Boundary terms in a cluster bound for the two-orbital Kanamori model on the square lattice at n = 5/4

Spin-½ electrons move on an infinite two-dimensional lattice. Each site i also has a second orbital, labelled i′. The bond vectors, in the lattice basis, are (1,0), (0,1). Each site has four bonds.

  H = Σ_bonds [−t T_ij − t′ T_i′j′] + Σ_sites [U d_i + U₂ d_i′ + U′ n_i n_i′ − J_H(2 S_i·S_i′ + (1/2) n_i n_i′ − P_ii′)],

with T_ij = Σ_σ (c†_iσ c_jσ + h.c.), n_i = n_i↑ + n_i↓, d_i = n_i↑ n_i↓, S_i the spin at i and P_ij = c†_i↑ c†_i↓ c_j↓ c_j↑ + h.c. Here t = 1, t′ = 1, U = 2, U₂ = 2, U′ = 1 and J_H = 0.5. There are n = 5/4 electrons per site, and e is the ground-state energy per site.

Take the cluster 00 01 10, with sites numbered 1 to 3 in that order. Sites are named by position, so 10 is the site at (1,0). Which equalities between the means of equivalent operators raise its lower bound on e most, starting from equal weights?

Bounds are rounded outwards (lower ones down, upper ones up). Gaps and percentages come from the printed numbers.

Averaging a ground state over the lattice's symmetries keeps its energy and gives equivalent terms equal means. So if a cluster operator h has the same total coefficient, for each type of term, as one cell of H − μ Σ (n_i + n_i′), then e − 1.25μ = ⟨h⟩, which is at least the lowest level λ of h over all sectors of particle number and Sᶻ. Each bound has its own best μ, and a cluster's means refer to a mixture of the lowest states of h with the right density. The cluster has the bonds 12 13. Equal weights give
  h = −(T_12 + T_13 + T_1′2′ + T_1′3′) + (2/3)(d_1 + d_1′ + d_2 + d_2′ + d_3 + d_3′) + 0.25(n_1 n_1′ + n_2 n_2′ + n_3 n_3′) − (1/3)(S_1·S_1′ + S_2·S_2′ + S_3·S_3′) + (1/6)(P_11′ + P_22′ + P_33′) − μ[(1/3)(n_1 + n_1′ + n_2 + n_2′ + n_3 + n_3′)],
and e ≥ −4.6092 at μ ≈ −3.06. The largest sector has 400 states. Some of the means that should agree are (uncertified)
  d_1 0.165, d_2 0.047;
  d_1′ 0.165, d_2′ 0.047;
  n_1 n_1′ 0.712, n_2 n_2′ 0.234;
  n_1 0.859, n_2 0.508;
  n_1′ 0.859, n_2′ 0.508.

Upper bounds come from trial states. Uncorrelated sites, filled at random so as to minimize just the on-site terms, have energy 0.125. A Hartree–Fock state with no appreciable local spins and about equal densities on all sites gives e ≤ −2.2415. Separate strips holding 3/4 of the bonds, in matrix-product states of bond dimension 50, give e ≤ −1.6965. A gap is the distance from a lower bound to −2.2415, relative to the energy 0.125 + 2.2415 = 2.3665 gained over the uncorrelated sites.

If operators F and G are equivalent in the lattice, a multiple of F − G may be added to h, and the best one forces ⟨F⟩ = ⟨G⟩. Below, operators are averaged over the permutations generated by (2 3). We write X_ij = Σ_σ (c†_iσ c_jσ + h.c.) n_i,−σ. For the five types of operator whose means disagree most, among simple ones on up to three orbitals, imposing just the most violated relation gives
  n_1 n_1′ − n_2 n_2′, with mean 0.478: e ≥ −4.4209;
  n_1 T_1′2′ − n_2 T_1′2′, with mean 0.476: e ≥ −4.5136;
  n_1′ T_12 − n_2′ T_12, with mean 0.476: e ≥ −4.5136;
  n_1′ − n_2′, with mean 0.351: e ≥ −4.5170;
  n_1 − n_2, with mean 0.351: e ≥ −4.5170.
Each step below makes such trials and keeps the best, reoptimizing all coefficients. An arrow is a translation, and ~ another symmetry.
step | F | G | their sites | ⟨F⟩, ⟨G⟩ before | both after | lower bound | its rise as a share of the starting gap
1 | n_1 n_1′ | n_2 n_2′ | 00 → 01 | 0.712, 0.234 | 0.375 | −4.4209 | 8.0%
2 | X_1′2′ | X_2′1′ | 00 01 ~ 01 00 | 0.406, 0.323 | 0.304 | −4.4146 | 0.3%
3 | X_12 | X_21 | 00 01 ~ 01 00 | 0.495, 0.365 | 0.372 | −4.3896 | 1.1%
4 | d_2′ T_12 | d_1′ T_12 | 01 00 ~ 00 01 | 0.102, 0.092 | 0.085 | −4.3856 | 0.2%
5 | n_1′ n_2 n_2′ | n_1 n_1′ n_2′ | 00 01 ~ 00 01 | 0.126, 0.116 | 0.118 | −4.3838 | 0.1%
6 | n_1 | n_2 | 00 → 01 | 0.681, 0.658 | 0.667 | −4.3822 | 0.1%
7 | n_1′ | n_2′ | 00 → 01 | 0.594, 0.578 | 0.622 | −4.3793 | 0.1%
8 | S_2·S_2′ | S_1·S_1′ | 01 → 00 | 0.014, 0.006 | 0.009 | −4.3782 | 0.05%
9 | P_11′ | P_22′ | 00 → 01 | −0.005, −0.012 | −0.008 | −4.3778 | 0.02%

Steps 2, 3, 4 and 5 bring in operators that h did not contain. Rounded to three decimals, the final certificate, at μ = −2.913, adds to h
  0.22(n_1 n_1′ − n_2 n_2′) + 0.251(X_1′2′ − X_2′1′) + 0.245(X_12 − X_21) + 0.022(d_2′ T_12 − d_1′ T_12) − 0.024(n_1′ n_2 n_2′ − n_1 n_1′ n_2′) + 0.36(n_1 − n_2) + 0.369(n_1′ − n_2′) + 0.284(S_2·S_2′ − S_1·S_1′) + 0.111(P_11′ − P_22′).
With 0, 1, 2, … electrons the lowest levels are about 0.00, −0.38, −0.692, −0.736, −0.736, 0.27, 1.31, 2.75, 4.23, 7.54, 10.86, 14.72, 18.65. The proved minimum gives e ≥ −0.7365 − 2.913 × 1.25 ≥ −4.3778.

Optimizing the weights of H's terms imposes 7 relations and gives −4.3777. Whole families (on any orbitals, primed or not), with Y_ij = Σ_σ (c†_iσ c_jσ + h.c.)(n_i,−σ − n_j,−σ)², S_ij = ½ c†_i σ c_j + h.c. (σ being the Pauli matrices) and R_kij = c†_k↑ c†_k↓ (c_i↓ c_j↑ + c_j↓ c_i↑) + h.c., add next to nothing to that. The trials were of T_ij, n_i n_j, S_i·S_j, P_ij, X_ij, Y_ij, n_i d_j, d_i d_j, n_k T_ij, S_k·S_ij, R_kij, d_k T_ij, n_k n_i n_j, n_k S_i·S_j and d_k S_i·S_j, alone and in combination.

The gap 2.1362 of the best bound splits among the terms of H by the difference of their uncertified means:
term | coefficient per site | mean in the bound | in the best trial state | part of the gap
d_i | 2 | 0.0775 | 0.0977 | 0.0404
d_i′ | 2 | 0.0775 | 0.0977 | 0.0404
T_ij | −2 | 1.2368 | 0.7313 | 1.0110
T_i′j′ | −2 | 1.2368 | 0.7313 | 1.0110
Three smaller terms, not listed, make up 0.0333. These approximate parts add up to 2.1361.

Result: −4.3777 ≤ e ≤ −2.2415, a gap of 90%. The lower bound comes from optimizing the weights of H's terms, by a separate certificate that is not shown.